6 bosons with Coulomb, linear and harmonic forces in 3D

In the 3D continuum (ħ = 1), 6 bosons have H = Σ pᵢ²/2 + Σ (−1/rᵢⱼ + rᵢⱼ + rᵢⱼ²), with 15 pairs. Bound the lowest energy E at zero total momentum.

Final and intermediate bounds are rounded outwards (lower ones down, upper ones up), with their coefficients rounded in the safe direction. Gaps come from the printed numbers.

1. Hall and Post's identity. At zero total momentum Σ pᵢ² = Σ (pᵢ − pⱼ)²/6, so H is 1/3 of a sum over pairs of h = −∇² − 3/r + 3r + 3r².

2. A Coulomb envelope. Positive powers of r are convex in 1/r, so they lie above their tangents, and −∇² − g/r ≥ −g²/(2ℓ + 2)² at angular momentum ℓ.
Touching at r = 0.47, h ≥ −∇² + 4.8081 − 4.285638/r ≥ 4.8081 − 4.285638²/4 ≥ 0.216.
So E ≥ 5·0.216 = 1.08.

3. Local energies. If φu > 0 and Q = r(h − ε)(φu)/φ ≥ 0, then h ≥ ε at that angular momentum, by Barta's inequality. The polynomial u is the series solution of Q = 0, cut off and rounded down.
ε = 1.58, φ = exp(−1.6r − 0.69r²): Q = −ru″ − (2 − 3.2r − 2.76r²)u′ + (0.2 − 1.416r² + 1.0956r³)u.
Then u = 1 + 0.1r gives Q ≥ 0.34r − 1.14r² + 0.954r³ + 0.109r⁴ ≥ r(r − 0.55)²(1.07 + 0.109r), term by term.
ε = 1.63, φ = exp(−2.3r − 0.69r²): Q = −ru″ − (2 − 4.6r − 2.76r²)u′ + (1.6 − 2.78r − 3.348r² + 1.0956r³)u.
Then u = 1 + 0.8r + 0.363r² gives Q ≥ 0.002r + 0.5564r² − 0.5882r³ − 0.3389r⁴ + 0.3977r⁵ ≥ r²(r − 1.05)²(0.4962 + 0.3977r), term by term.
ε = 1.677, φ = exp(−2.5r − 0.69r²): Q = −ru″ − (2 − 5r − 2.76r²)u′ + (2 − 3.787r − 3.9r² + 1.0956r³)u.
Then u = 1 + r + 0.535r² + 0.124r³ gives Q ≥ 0.003r + 0.005r² + 0.2307r³ − 0.4338r⁴ + 0.1025r⁵ + 0.1358r⁶ ≥ r³(r − 0.82)²(0.325 + 0.1358r), term by term.
The first polynomial gives E ≥ 5·1.58 = 7.9, and the last E ≥ 5·1.677 ≥ 8.38.

4. A trial state. With all 6 in exp(−r²/2), the relative motion has the oscillator energy 15/2, half of it kinetic, and Σ⟨1/rᵢⱼ⟩ = 15·√(2/π) ≥ 11.968, Σ⟨rᵢⱼ⟩ = 15·2√(2/π) ≤ 23.937 and Σ⟨rᵢⱼ²⟩ = 15·3 = 45.

5. The upper bound. Stretching that state by t gives ⟨H⟩ ≤ 15/(4t²) − 11.968/t + 23.937t + 45t². At t = 0.37, E ≤ 10.07.

Result: 8.38 ≤ E ≤ 10.07. Relative to the trial state's kinetic energy, (15/4)/0.37² ≈ 27.4, the gaps are 32.8% (Coulomb envelope), 7.9% (first polynomial) and 6.2% (last polynomial). The pair's numerical solution, which guided each ε, would give 8.46 (uncertified).

Second case. 6 bosons have H = Σ pᵢ²/2 + Σ (−2/rᵢⱼ + rᵢⱼ + rᵢⱼ²/4), with 15 pairs.

1. Hall and Post's identity. At zero total momentum Σ pᵢ² = Σ (pᵢ − pⱼ)²/6, so H is 1/3 of a sum over pairs of h = −∇² − 6/r + 3r + 3r²/4.

2. A Coulomb envelope.
Touching at r = 0.3, h ≥ −∇² + 2.0025 − 6.3105/r ≥ 2.0025 − 6.3105²/4 ≥ −7.954.
So E ≥ 5(−7.954) = −39.77.

3. Local energies.
ε = −7.42, φ = exp(−3.4r − 0.21r²): Q = −ru″ − (2 − 6.8r − 0.84r²)u′ + (0.8 − 2.88r + 0.144r² + 0.5736r³)u.
Then u = 1 + 0.4r gives Q ≥ 0.16r − 0.672r² + 0.631r³ + 0.229r⁴ ≥ r(r − 0.432)²(0.8288 + 0.229r), term by term.
Hence E ≥ 5(−7.42) = −37.1.

4. A trial state. As in the last case.

5. The upper bound. Stretching that state by t gives ⟨H⟩ ≤ 15/(4t²) − 23.936/t + 23.937t + 45t²/4. At t = 0.284, E ≤ −30.08.

Result: −37.1 ≤ E ≤ −30.08. Relative to the trial state's kinetic energy, (15/4)/0.284² ≈ 46.5, the gaps are 20.8% (Coulomb envelope) and 15.1% (last polynomial). The pair's numerical solution would give −36.83 (uncertified).

Third case. 6 bosons have H = Σ pᵢ²/2 + Σ (1/rᵢⱼ + 2rᵢⱼ + rᵢⱼ²/2), with 15 pairs.

1. Hall and Post's identity. At zero total momentum Σ pᵢ² = Σ (pᵢ − pⱼ)²/6, so H is 1/3 of a sum over pairs of h = −∇² + 3/r + 6r + 3r²/2.

2. A Coulomb envelope.
Touching at r = 0.8, h ≥ −∇² + 12.48 − 2.376/r ≥ 12.48 − 2.376²/4 ≥ 11.068.
So E ≥ 5·11.068 = 55.34.

3. Local energies.
ε = 12.7, φ = exp(−1.2r − 0.48r²): Q = −ru″ − (2 − 2.4r − 1.92r²)u′ + (5.4 − 11.26r + 3.696r² + 0.5784r³)u.
Then u = 1 + 2.7r gives Q ≥ 9.8r − 21.53r² + 10.55r³ + 1.561r⁴ ≥ r(r − 0.86)²(13.2 + 1.561r), term by term.
ε = 12.9, φ = exp(−1.7r − 0.48r²): Q = −ru″ − (2 − 3.4r − 1.92r²)u′ + (6.4 − 12.91r + 2.736r² + 0.5784r³)u.
Then u = 1 + 3.2r + 3.0r² gives Q ≥ 0.45r + 7.16r² − 17.9r³ + 10.0r⁴ + 1.73r⁵ ≥ r²(r − 0.750)²(12.59 + 1.73r), term by term.
ε = 13.19, φ = exp(−2.3r − 0.48r²): Q = −ru″ − (2 − 4.6r − 1.92r²)u′ + (7.6 − 15.6r + 1.584r² + 0.5784r³)u.
Then u = 1 + 3.8r + 5.126r² + 2.976r³ gives Q ≥ 0.004r + 0.0048r² + 10.002r³ − 18.967r⁴ + 7.6788r⁵ + 1.7213r⁶ ≥ r³(r − 0.94)²(10.9 + 1.7213r), term by term.
ε = 13.28, φ = exp(−2.7r − 0.48r²): Q = −ru″ − (2 − 5.4r − 1.92r²)u′ + (8.4 − 17.69r + 0.816r² + 0.5784r³)u.
Then u = 1 + 4.2r + 6.711r² + 5.286r³ + 2.054r⁴ gives Q ≥ 0.004r + 0.0012r² + 0.01385r³ + 6.4634r⁴ − 12.366r⁵ + 4.7334r⁶ + 1.1880r⁷ ≥ r⁴(r − 0.9596)²(7.0134 + 1.1880r), term by term.
The first polynomial gives E ≥ 5·12.7 = 63.5, and the last E ≥ 5·13.28 = 66.4.

4. A trial state. With all 6 in exp(−r²/2), the relative motion has the oscillator energy 15/2, half of it kinetic, and Σ⟨1/rᵢⱼ⟩ = 15·√(2/π) ≤ 11.969, Σ⟨rᵢⱼ⟩ = 15·2√(2/π) ≤ 23.937 and Σ⟨rᵢⱼ²⟩ = 15·3 = 45.

5. The upper bound. Stretching that state by t gives ⟨H⟩ ≤ 15/(4t²) + 11.969/t + 47.874t + 45t²/2. At t = 0.58, E ≤ 67.12.

Result: 66.4 ≤ E ≤ 67.12. Relative to the trial state's kinetic energy, (15/4)/0.58² ≈ 11.1, the gaps are 106% (Coulomb envelope), 32.6% (first polynomial) and 6.5% (last polynomial). The pair's numerical solution would give 66.66 (uncertified).